Error bounds on the dipole moment μ_z of fluorosilane

Fluorosilane, H₃SiF, has Si–F in that order along the threefold axis z, and one H in the yz plane. It has Si–H = 1.49 Å, Si–F = 1.63 Å and ∠HSiF = 109°. Ĥ is the Coulomb Hamiltonian of 14 electrons (12 more are frozen) in 9 orbitals: 5a₁² 6a₁² 2e⁴ 7a₁² 3e⁴ of Hartree–Fock (RHF) in cc-pVDZ, and the lowest 2 of the 4 virtual combinations closest to the STO-3G space. Its rounded integrals define a finite-basis problem, not the continuum one. Energies are in mEh, with totals counted from E(RHF) = −390.162 Eh. The Fock levels are 5a₁ −1577 (90% on F), 6a₁ −769 (43% on F), 2e −655 (89% on F), 7a₁ −632 (44% on F), 3e −490 (64% on H), 8a₁ 379 (66% on Si) and 9a₁ 433 (61% on Si). Percentages are uncertified weights of orbitals on sets of like atoms and, below, of vectors in excitations i → a of the RHF determinant (only the largest are listed).

ψ is the lowest of 302 ¹A′ states (in Cs), and A is the dipole moment μ_z, Σqz over all charges q, about the centre of nuclear charge (in D). Operators are projected on these states. Enclose ⟨A⟩ in ψ from the means E, a and standard deviations σ, Δ of Ĥ, A in trial states φ: the normalized Møller–Plesset wavefunctions through a given order. A sharp floor under the second level may be used. Bounds are rounded outwards. Widths are taken from the printed bounds; other table entries, intermediate steps and diagnostics use unrounded values.

As an exception, ratios quoted in the text come from the printed numbers. Bounds on sin θ and the margin after ± are rounded up, and the worst-case cos θ down.

The one-electron matrix of A has the rounded eigenvalues −6.89, −5.18 (×2), −3.99, −0.07, 4.2 (×2), 4.88, 5.46, and the frozen electrons add 13.63. Filling the unrounded ones from either end with 7 pairs gives A₋ = −12.3 ≤ A ≤ A₊ = 32.7. Shell by shell, RHF gives 13.633 (frozen electrons) − 2×4.948 (5a₁) − 2×0.883 (6a₁) − 4×4.641 (2e) + 2×0.130 (7a₁) + 4×3.660 (3e) ≈ −1.69. The determinant's Δ² = 2×2.51² (7a₁ → 8a₁) + 2×0.856² (7a₁ → 9a₁) + … ≈ 3.78², and its σ² = 176² is 12% 6a₁² → 8a₁², 11% 3e² → 9a₁² and 11% 7a₁² → 8a₁². The second ¹A′ level (55% 3e → 8a₁), rounded down, is β = 514. A verified Cholesky factorization of Ĥ − β plus a rank-one term proves that only ψ lies below it (this step needs the whole matrix, and is not timed below).

Write ψ = φ cos θ + χ sin θ, with χ ⊥ φ. Any admixture of levels above β adds to the spread of φ's energy, so (Temple, Eckart) tan θ ≤ σ/(β − E), which for order 1 is 41.88/(514 + 16.0): at worst, sin θ = 0.0788 and cos θ = 0.9968. If B ⪰ 0 has mean b in φ, Cauchy–Schwarz gives ⟨B⟩ ≥ ⟨ψ|B|φ⟩²/b ≥ (b cos θ − Δ sin θ)²/b for a positive bracket (Weinhold). Here a = −1.67 and Δ = 3.675. For B = A + 12.3 the bracket is 10.63×0.9968 − 3.675×0.0788 = 10.31, so ⟨A⟩ ≥ −12.3 + 10.31²/10.63 ≈ −2.4. For B = 32.7 − A the bracket is 34.37×0.9968 − 3.675×0.0788 = 33.97, so ⟨A⟩ ≤ 32.7 − 33.97²/34.37 ≈ −0.8. Without Δ, the bound a ± (A₊ − A₋) sin θ = −1.67 ± 3.55 is 4.4 times as wide.

The same steps for each trial state, with the milliseconds taken to find it, give:
φ | dimension | ms | E | σ | a | Δ | sin θ ≤ | lower | upper
RHF | 1 | <0.1 | 0.0 | 176 | −1.69 | 3.78 | 0.324 | −5.0 | 4.2
order 1 | 76 | 0.1 | −16.0 | 41.9 | −1.67 | 3.67 | 0.0788 | −2.4 | −0.8
order 2 | 302 | 0.2 | −17.1 | 13.5 | −1.61 | 3.68 | 0.0254 | −1.81 | −1.40
order 3 | 302 | 0.2 | −17.2 | 4.82 | −1.58 | 3.68 | 0.00909 | −1.66 | −1.51
order 4 | 302 | 0.2 | −17.2 | 1.80 | −1.572 | 3.69 | 0.00339 | −1.598 | −1.546
order 6 | 302 | 0.4 | −17.2 | 0.263 | −1.5663 | 3.69 | 0.000495 | −1.5700 | −1.5626
order 8 | 302 | 0.5 | −17.2 | 0.0406 | −1.5655 | 3.69 | 7.65×10⁻⁵ | −1.5661 | −1.5649

The RHF value, −1.69453, is first excluded by order 3, and order 8 proves that correlation in this space raises ⟨A⟩ by 0.1284 to 0.1297 D. ⟨A⟩ is negative, as order 1 is the first to prove. The width at order 8 is 0.92% of 0.130, the distance from RHF's −1.695 to the uncertified true −1.565.

Diagonalization (uncertified) gives E₀ = −17.24 and ⟨A⟩ = −1.56543, and locates the slack. For some of the trial states, the table compares the bound on sin θ that an exact E₀ would allow with the true value, and then shows what the error χ is made of and how much it changes ⟨A⟩:
φ | E − E₀ | Eckart's √((E − E₀)/(β − E₀)) | true sin θ | χ | cosine of χ and (A − a)φ | linear term, sin 2θ ⟨χ, Aφ⟩ | ⟨A⟩ − a
order 1 | 1.2 | 0.048 | 0.031 | 61% doubles | 0.46 | 0.10 | 0.11
order 2 | 0.14 | 0.017 | 0.012 | 48% singles | 0.55 | 0.046 | 0.047
order 3 | 0.019 | 0.0060 | 0.0044 | 53% singles | 0.57 | 0.018 | 0.018
order 4 | 0.0027 | 0.0023 | 0.0017 | 53% singles | 0.56 | 0.0069 | 0.0069
order 6 | 5.6×10⁻⁵ | 0.00033 | 0.00024 | 50% singles | 0.51 | 0.00088 | 0.00088

At order 2, the bound on sin θ is 2.1 times the truth: it allows for an error only 531 above E₀, while the root-mean-square excitation is 1170.

With order 8's sin θ ≤ 7.65×10⁻⁵, other observables are bounded too:
observable | range | RHF | a | Δ | lower | upper
occupation of 8a₁, the number of electrons in that orbital | [0, 2] | 0 | 0.012418 | 0.149 | 0.012394 | 0.012441
quadrupole moment Θ_zz, ½Σq(3z² − r²) over all charges q, about the centre of nuclear charge (in ea₀²) | [−9.4, 16.9] | −1.2226 | −1.1682 | 4.28 | −1.1689 | −1.1675

Varying Si–F, with new orbitals, order 8 gives:
Si–F | β − E | σ | sin θ ≤ | range | a | Δ | lower | upper
1.63 Å | 531 | 0.0406 | 7.65×10⁻⁵ | [−12.3, 32.7] | −1.5655 | 3.69 | −1.5661 | −1.5649
1.90 Å | 375 | 0.107 | 0.000287 | [−14.4, 35.7] | −2.7180 | 4.24 | −2.7205 | −2.7156
2.20 Å | 245 | 0.296 | 0.00121 | [−16.4, 39.4] | −3.790 | 4.89 | −3.803 | −3.778
2.60 Å | 146 | 0.914 | 0.00625 | [−18.7, 44.7] | −4.79 | 5.80 | −4.87 | −4.71

So ⟨A⟩ falls at each step from 1.63 Å to 2.60 Å.